Weighted clusters for the spin-1/2 Heisenberg model in a field on the frustrated bilayer triangular lattice, J = (1, 0.5, 0.3), h = 2

Spins 1/2 sit on the infinite frustrated bilayer triangular lattice. Its 2D cell has two sites (A1, A2), and A1(1,0) is A1 shifted by (1,0) cells. Each cell's 13 bonds form three symmetry classes:
class 1, J₁ = 1: A1–A1(1,0), A1–A1(0,1), A1–A1(1,−1), A2–A2(1,0), A2–A2(0,1), A2–A2(1,−1) (in a layer, making separate nets)
class 2, J₂ = 0.5: A1–A2 (rungs, making dimers)
class 3, J₃ = 0.3: A1–A2(1,0), A1–A2(−1,0), A1–A2(0,1), A1–A2(0,−1), A1–A2(1,−1), A1–A2(−1,1) (diagonals between the layers, making a connected net)
H = Σ J Sᵢ·Sⱼ − h Σ Sᶻᵢ counts each bond once, with h = 2 and ħ = 1. Bound the ground-state energy per site, e.

Bounds are rounded outwards (lower ones down, upper ones up). Unless stated otherwise, gaps and percentages come from the printed numbers.

Let c₁, c₂, c₃ be the means of ⟨S·S⟩ over each class and m that of ⟨Sᶻ⟩ over the sites. Then e = 3c₁ + 0.25 c₂ + 0.9 c₃ − 2m. Let each bond take the field (20/83)|J| from each end. One bond splits by its total Sᶻ, with levels −0.75, 0.25, 3/332, 163/332 in class 1; −0.375, 0.125, 3/664, 163/664 in class 2; −0.225, 0.075, 9/3320, 489/3320 in class 3. Term by term, e ≥ −3 × 0.75 − (1/2) × 0.375 − 3 × 0.225 = −3.1125.

Any state bounds e from above. These repeat a unit along the given cell vectors, perhaps with commuting or disjoint gates on top, so that interval arithmetic can evaluate them on the infinite lattice.
optimized unit | repeated by | e ≤
six unentangled spins | (1,1) (1,−2) | −0.5959
six spins with 39 commuting gates exp(−iθSᶻSᶻ), one a bond, in local axes | (1,1) (1,−2) | −0.7219
two 12-site clusters | (3,0) (2,−4) | −0.6946
two 12-site clusters joined by six 4-site gates | (3,0) (2,−4) | −0.7289

For Anderson's cluster bound, spread one cell's total couplings, 6 for c₁, 0.5 for c₂, 1.8 for c₃ and −4 for m, over the matching terms in a cluster, to make an operator W. Averaged over its symmetry copies, ⟨W⟩ = 2e in the ground state, so e ≥ λ/2 for its lowest eigenvalue λ. The weights can be tuned, and other terms added with weights that cancel over equivalent places, since neither changes that average. These are six of 50 clusters tried with tuned weights, each the best trade-off of bound and simplicity in its size range, except V, picked as a weaker contrast:
I, a tetrahedron with one of its 20 neighbours: A1, A2, A2(1,0), A2(0,1), A2(1,1)
II, a tetrahedron with three of its 20 neighbours: A1, A2, A2(1,0), A2(0,1), A2(1,1), A2(1,−1), A2(−1,1)
III, a class-1 triangle with six of its 21 neighbours: A1, A1(1,0), A1(0,1), A2, A2(1,0), A2(0,1), A1(1,1), A1(1,−1), A1(−1,1)
IV, a class-1 bond with ten of its 18 neighbours: A1, A1(1,0), A2, A2(1,0), A1(0,1), A1(1,−1), A2(0,1), A2(1,−1), A1(0,−1), A1(1,1), A1(−1,1), A1(2,−1)
V, a 6-site simplex with six of its 18 neighbours: A1, A2, A1(1,0), A1(0,1), A2(1,0), A2(0,1), A1(1,1), A1(1,−1), A1(−1,1), A2(1,1), A2(1,−1), A2(−1,1)
VI, a class-1 bond with twelve of its 18 neighbours: A1, A1(1,0), A2, A2(1,0), A1(0,1), A1(1,−1), A2(0,1), A2(1,−1), A1(−1,0), A1(2,0), A1(0,−1), A1(1,1), A1(−1,1), A1(2,−1)

The table has certified lower bounds on e, with the number of free weights in brackets. The gap is from a row's best bound to the best trial state's energy, relative to that energy's magnitude, 0.7289.
cluster | sites | bonds by class | equal weights | tuned weights | added pair terms | added three-site terms | gap | seconds
I | 5 | 5+1+2 | −1.3719 | −1.0293 (5) | −1.0264 (9) | −0.9970 (14) | 37% | 0.2
II | 7 | 9+1+4 | −1.0174 | −0.9184 (9) | −0.9149 (23) | −0.8896 (62) | 22% | 0.7
III | 9 | 12+3+12 | −0.9935 | −0.8774 (5) | −0.8752 (11) | −0.8492 (40) | 17% | 2
IV | 12 | 18+4+18 | −0.9804 | −0.8359 (14) | −0.8264 (44) | −0.8012 (205)* | 9.9% | 49
V | 12 | 18+6+18 | −0.9778 | −0.8545 (4) | −0.8501 (10) | −0.8315 (38) | 14% | 9
VI | 14 | 24+4+20 | −0.9011 | −0.8030 (18) | −0.7921 (64) | not run | 8.7% | 43
A * marks a search that stopped early. On VI, tuned weights close 57% of the gap from −0.9011 and added pair terms 6.3%.

Number the sites of IV from 1 to 12. Each row's terms share its weight evenly.
for | terms | equal weight | mean in a ground state of that W | tuned weight
c₁ | 1–2 | 1/3 | −0.536 | 0.875
c₁ | 1–5, 1–6, 2–5, 2–6 | 4/3 | −0.068 | 2.633
c₁ | 1–9, 1–11, 2–10, 2–12 | 4/3 | −0.133 | 1.38
c₁ | 3–4 | 1/3 | 0.243 | 0.046
c₁ | 3–7, 3–8, 4–7, 4–8 | 4/3 | −0.495 | 0.16
c₁ | 5–10, 5–11, 6–9, 6–12 | 4/3 | −0.441 | 0.906
c₂ | 1–3, 2–4 | 0.25 | 0.019 | 0.216
c₂ | 5–7, 6–8 | 0.25 | 0.030 | 0.284
c₃ | 1–4, 2–3 | 0.2 | −0.010 | 0.38
c₃ | 1–7, 1–8, 2–7, 2–8 | 0.4 | −0.004 | 0.904
c₃ | 3–5, 3–6, 4–5, 4–6 | 0.4 | −0.031 | 0.33
c₃ | 3–9, 3–11, 4–10, 4–12 | 0.4 | 0.006 | 0.027
c₃ | 7–10, 7–11, 8–9, 8–12 | 0.4 | −0.032 | 0.159
m | 1, 2 | −2/3 | 0.066 | −1.962
m | 3, 4 | −2/3 | 0.023 | −0.228
m | 5, 6 | −2/3 | −0.168 | −0.987
m | 7, 8 | −2/3 | −0.021 | −0.27
m | 9, 10, 11, 12 | −4/3 | 0.299 | −0.553
Equal weights let c₁ be −0.536 on 1–2 but 0.243 on the equivalent 3–4. Tuning gives these two terms the weights 0.88 and 0.046, and both means become −0.172 in a mixture of the tuned W's lowest states. For total Sᶻ = 0, 1, 2, 3, 4, W's lowest levels are −1.6317, −1.6717, −1.6718, −1.6705, −1.6500, and no other sector goes below the least of them. With these rounded weights, interval Cholesky factorization proves W ≥ −1.6719, so e ≥ −0.8360. The table's −0.8359 comes from a separate certificate, with the weights tuned to seven decimals.

That optimum still tells apart operators that the lattice makes equivalent. Added terms equalize the sets (a), (b) and (c) in turn, each the best of up to four tried, using six of the 30 further free weights.
set | added terms | mean just before its turn | weight
(a) | Sᶻ₁Sᶻ₄, Sᶻ₂Sᶻ₃ | −0.047 | 0.12
(a) | Sᶻ₁Sᶻ₇, Sᶻ₁Sᶻ₈, Sᶻ₂Sᶻ₇, Sᶻ₂Sᶻ₈ | −0.027 | 0.186
(a) | Sᶻ₃Sᶻ₅, Sᶻ₄Sᶻ₅, Sᶻ₃Sᶻ₆, Sᶻ₄Sᶻ₆ | −0.033 | −0.083
(a) | Sᶻ₃Sᶻ₉, Sᶻ₄Sᶻ₁₀, Sᶻ₃Sᶻ₁₁, Sᶻ₄Sᶻ₁₂ | −0.071 | −0.154
(a) | Sᶻ₈Sᶻ₉, Sᶻ₇Sᶻ₁₀, Sᶻ₇Sᶻ₁₁, Sᶻ₈Sᶻ₁₂ | −0.041 | −0.069
(b) | Sᶻ₅Sᶻ₁₂, Sᶻ₆Sᶻ₁₀, Sᶻ₅Sᶻ₉, Sᶻ₆Sᶻ₁₁ | −0.021 | 0.128
(b) | Sᶻ₉Sᶻ₁₂, Sᶻ₁₀Sᶻ₁₁ | −0.070 | −0.128
(c) | SˣSˣ + SʸSʸ on 5–9, 5–12, 6–10, 6–11 | 0.001 | 0.092
(c) | SˣSˣ + SʸSʸ on 9–12, 10–11 | −0.046 | −0.092
The 18 earlier weights are now 0.872, 2.543, 1.47, 0.06, 0.174, 0.881, 0.25, 0.25, 0.363, 0.824, 0.377, 0.066, 0.17, −2.012, −0.247, −0.977, −0.277, −0.487. With this rounding, W ≥ −1.6631, so e ≥ −0.8316, a gain of 0.0044. With unrounded weights, the three steps bring 39%, 36% and 25% of the gain. The table's −0.8264 comes from a separate certificate, with all 44 free weights tuned to seven decimals.

The best lower bound is the table's entry for VI with added pair terms, whose certificate isn't printed. So −0.7921 ≤ e ≤ −0.7289, which is 0.1330 to 0.1962 below the unentangled state's −0.5959. Diagonalizing 16 sites with periods (3,−2) (1,2) gives an uncertified −0.6128, which the upper bound rules out for the infinite lattice.
uncertified mean | optimum of cluster VI | best trial state | difference × coefficient in e
c₁ | −0.1559 | −0.1323 | 0.0708
c₂ | 0.1992 | 0.1805 | −0.0047
c₃ | −0.0914 | −0.0486 | 0.0385
m | 0.1459 | 0.1667 | −0.0416
The last column adds up to 0.0630, which differs from cluster VI's gap of 0.0632 owing to rounding.

Retuning cluster IV, without added terms, at other values of h gives these bounds, beside its uncertified means:
h | e ≥ | c₁ | c₂ | c₃ | m
0.5 | −0.7118 | −0.21 | 0.18 | −0.12 | 0.03
1 | −0.7358 | −0.21 | 0.17 | −0.11 | 0.07
1.5 | −0.7777 | −0.20 | 0.18 | −0.10 | 0.10
2.5 | −0.9158 | −0.16 | 0.19 | −0.07 | 0.17
3 | −1.0057 | −0.14 | 0.20 | −0.06 | 0.20
4 | −1.2404 | −0.08 | 0.20 | −0.01 | 0.26
Used as a trial state at another h, the original ground state has energy e + (−m)(h − 2), which can't be below that row's bound. Since e ≤ −0.7289, h = 4 gives m ≤ (−1.2404 + 0.7289)/(−2) ≤ 0.256 and h = 0.5 gives m ≥ (−0.7118 + 0.7289)/1.5 ≥ 0.011.